The one-dimensional exponential model of H₃⁺

Two electrons on a continuous line repel by w(r) = exp(−r/2), in atomic units. Fixed nuclei of charges 1, 1 and 1 at x = −1.5, 0 and 1.5 attract each with v(x) = −exp(−|x + 1.5|/2) − exp(−|x|/2) − exp(−|x − 1.5|/2). E is the lowest singlet, and E′ the lowest triplet. Nuclear repulsion is not included.

Bounds, including those on v and orbital energies, are rounded outwards (lower ones down, upper ones up). Gaps come from the printed numbers.

Cutting the line at ±9 with Neumann conditions can only lower E, and v ≥ −0.040 outside. With one or two electrons out there, their repulsion dropped and the rest bounded as below, the energy is at least −1.585 − 0.040 = −1.625 or −2 × 0.040 = −0.080. So a lower bound for |x| < 9 holds on the whole line, up to −1.625.

At the nuclei, v(0) = −exp(−0.75) − 1 − exp(−0.75) = −1.945 and v(1.5) = −exp(−1.5) − exp(−0.75) − 1 = −1.695. Inside the cuts, orbitals 1 to 5 have energies of at least −1.585, −1.107, −0.655, −0.328, −0.152. Dropping w gives E ≥ −2 × 1.585 = −3.170.

A preliminary trial state gives E ≤ −2.6. Bazley's inequality w ≥ P[P(w + c)⁻¹P]⁻¹P − c holds for any projection P and shift c > 0. If P keeps the orbital products with energy under the cutoff −2.6 + c, all others stay at or above −2.6, and a finite matrix gives the bound. For the orbitals (1,1) alone, ⟨w⟩ ≈ 0.610 would become 1/1.177 − 0.3 ≈ 0.550 at c = 0.3. The cutoff −2.3 keeps (1,1) and (1,2), where 1/(w + 0.3) ≈ [[1.177, 0], [0, 1.186]]. From unrounded entries and orbital energies, H becomes [[−2.6195, 0], [0, −2.1478]], which gives −2.620. The best trial state's main configurations in the first eight orbitals have these uncertified weights.
orbitals | energy | in that matrix's lowest state | in the best trial state
(1,1) | −2 × 1.585 = −3.170 | 1.0000 | 0.9395
(1,3) | −1.585 − 0.655 = −2.240 | left out | 0.0303
(2,2) | −2 × 1.107 = −2.214 | left out | 0.0286
(2,4) | −1.107 − 0.328 = −1.435 | left out | 0.0004
(1,5) | −1.585 − 0.152 = −1.737 | left out | 0.0004
(3,3) | −2 × 0.655 = −1.310 | left out | 0.0003
all others | – | under 0.0005 | 0.0005

Rayleigh–Ritz with walls at ±9 gives upper bounds, and gaps are relative to w's effect, 0.561.
c | cutoff | Neumann states | lower | upper | gap | time
0.3 | −2.3 | 2 | −2.620 | −2.559 | 11% | 40 ms
0.7 | −1.9 | 5 | −2.6113 | −2.6059 | 0.96% | 40 ms
1.5 | −1.1 | 15 | −2.6095 | −2.6076 | 0.34% | 40 ms
3 | 0.4 | 52 | −2.60891 | −2.60838 | 0.094% | 50 ms
10 | 7.4 | 245 | −2.608709 | −2.608666 | 0.0077% | 0.13 s
30 | 27.4 | 777 | −2.6086941 | −2.6086895 | 0.00082% | 0.97 s
So −2.6086941 ≤ E ≤ −2.6086895. Removing one electron leaves H₃²⁺ in [−1.58469, −1.58468], costing 1.0239995 to 1.0240141.

The same method encloses the other state.
state | bound without w (inside the cuts) | main orbitals and weight | lower | upper | minus E
lowest triplet | −2.692 | (1,2), 97% | −2.3643534 | −2.3643482 | [0.2443361, 0.2443459]

Moving the three nuclei gives:
spacings | nuclear repulsion | that plus E | E′ − E
0.5, 0.5 | 2w(0.5) + w(1) = 2.1641 | [−1.12422, −1.12419] | [0.61232, 0.61236]
1, 1 | 2w(1) + w(2) = 1.5809 | [−1.37234, −1.37232] | [0.41155, 0.41158]
1.5, 1.5 | 2w(1.5) + w(3) = 1.16786327 | [−1.4408309, −1.4408262] | [0.2443361, 0.2443459]
2, 2 | 2w(2) + w(4) = 0.8711 | [−1.43765, −1.43764] | [0.13410, 0.13414]
3, 3 | 2w(3) + w(6) = 0.4960 | [−1.37117, −1.37116] | [0.03349, 0.03351]
So along this path the total has a local minimum between (1, 1) and (2, 2).